A four-state model of the dipole moment μ_z of HBSe, bounded by hand

HBSe is linear, in the order H–B–Se along z. It has B–H = 1.19 Å and B–Se = 1.74 Å. Take the Coulomb Hamiltonian Ĥ of 8 electrons (32 more are frozen) in 8 orbitals: 9σ² 10σ² 4π⁴ of Hartree–Fock (RHF) in cc-pVDZ, and the 4 virtual combinations closest to the STO-3G space. A is the dipole moment μ_z, Σqz over all charges q, about the centre of nuclear charge (in D).

Keep only the RHF determinant Φ and the normalized parts 4π² → 5π² of ĤΦ, 4π → 5π of AΦ and 10σ 4π → 5π 11σ of ĤΦ. In that order, rounding defines a finite model. With rows separated by semicolons, the energy above Φ's, in 0.01 Eh, is
H = [0, 15, 0, 12; 15, 95, 22, 13; 0, 22, 47, 8; 12, 13, 8, 117],
and A = −1.863 + 0.1B, with
B = [0, 0, 67, 0; 0, 90, 80, 0; 67, 80, 45, 50; 0, 0, 50, 99].
Enclose ⟨B⟩ in the lowest eigenvector ψ of H, whose eigenvalue is E₀. Bounds are rounded outwards.

The bounds on s² and 2sΔ, and the second proof's energy U, are rounded up before they are used. Widths and the percentage come from the printed numbers.

Without its first row and column, H has Gershgorin discs that start at 95 − 22 − 13 = 60, 47 − 22 − 8 = 17 and 117 − 13 − 8 = 96. By interlacing, its second eigenvalue is at least β = 17. The discs of B give −152 ≤ B ≤ 242. A trial vector with mean energy U and variance σ² is within an angle of ψ whose sine s obeys s² ≤ σ²/(σ² + (β − U)²). If B has mean b and variance Δ² in it, splitting ψ along and across it gives b − 2sΔ − s²(b + 152) ≤ ⟨B⟩ ≤ b + 2sΔ + s²(242 − b).

Φ itself has U = b = 0, σ² = 15² + 12² = 369 and Δ² = 67² = 4489. So s² ≤ 369/(369 + 17²) ≈ 0.561, 2sΔ ≤ 101, and ⟨B⟩ lies in [−187, 237].

First-order perturbation theory gives (1, −15/95, 0/47, −12/117), and 20 times that rounds to v = (20, −3, 0, −2). Then v·v = 413, Hv = (−69, −11, −82, −33) and Bv = (0, −270, 1000, −198), so U = −1281/413 ≈ −3.1017, σ² = 12695/413 − U² ≈ 21.118, b = 1206/413 ≈ 2.920 and Δ² = 1112104/413 − b² ≈ 2684. So s² ≤ 21.118/(21.118 + 20.102²) ≈ 0.0497, 2sΔ ≤ 23.2, and ⟨B⟩ lies in [−28, 39].

Correcting each entry but the first by its residual over H_ii − U gives (20, −3 + 20.3/98.1, 82/50.1, −2 + 39.2/120.1), and 5 times that rounds to v = (100, −14, 8, −8). Then v·v = 10324, Hv = (−306, 242, 4, 146) and Bv = (536, −620, 5540, −392), so U = −35124/10324 ≈ −3.40217, σ² = 173532/10324 − U² ≈ 5.2338, b = 109736/10324 ≈ 10.629 and Δ² = 31516960/10324 − b² ≈ 2940. So s² ≤ 5.2338/(5.2338 + 20.402²) ≈ 0.0125, 2sΔ ≤ 12.2, and ⟨B⟩ lies in [−4, 26].

A second proof needs no gap. If H + λB − L is positive, its mean in ψ gives λ⟨B⟩ ≥ L − E₀ ≥ L − U, with U = −3.402 from the last v. Each L is just under the lowest eigenvalue of H + λB, found numerically, at the best of 12 round λ of each sign. For λ = 0.02 and L = −3.248 that matrix is [3.248, 15, 1.34, 12; 15, 100.048, 23.6, 13; 1.34, 23.6, 51.148, 9; 12, 13, 9, 122.228]. Eliminating from the last row up, exactly but shown rounded, leaves [2.0699, 13.7237, 0.4564; 13.7237, 98.6653, 22.6428; 0.4564, 22.6428, 50.4853], then [2.0657, 13.519; 13.519, 88.51], and finally 2.0657 − 13.519²/88.51 ≈ 0.0009. All pivots are positive, so ⟨B⟩ ≥ (−3.248 + 3.402)/0.02 = 7.7.

For λ = −0.02 and L = −3.697 that matrix is [3.697, 15, −1.34, 12; 15, 96.897, 20.4, 13; −1.34, 20.4, 49.797, 7; 12, 13, 7, 118.717]. Eliminating from the last row up, exactly but shown rounded, leaves [2.484, 13.686, −2.0476; 13.686, 95.4734, 19.6335; −2.0476, 19.6335, 49.3843], then [2.3991, 14.5; 14.5, 87.6679], and finally 2.3991 − 14.5²/87.6679 ≈ 0.0009. All pivots are positive, so ⟨B⟩ ≤ (−3.697 + 3.402)/(−0.02) = 14.75.

The second proof's interval is 4.3 times narrower than the first proof's best. Together they put ⟨B⟩ in [7.7, 14.75], and this model's ⟨A⟩ in [−1.093, −0.388] D. Diagonalization (uncertified) gives E₀ = −3.447, a second eigenvalue of 39.1 against β = 17, and ⟨B⟩ = 11.237, of whose size the width is 63%. With all ¹A₁ states of these orbitals, ⟨A⟩ would be −0.84; the bounds cover neither the truncation nor the rounding.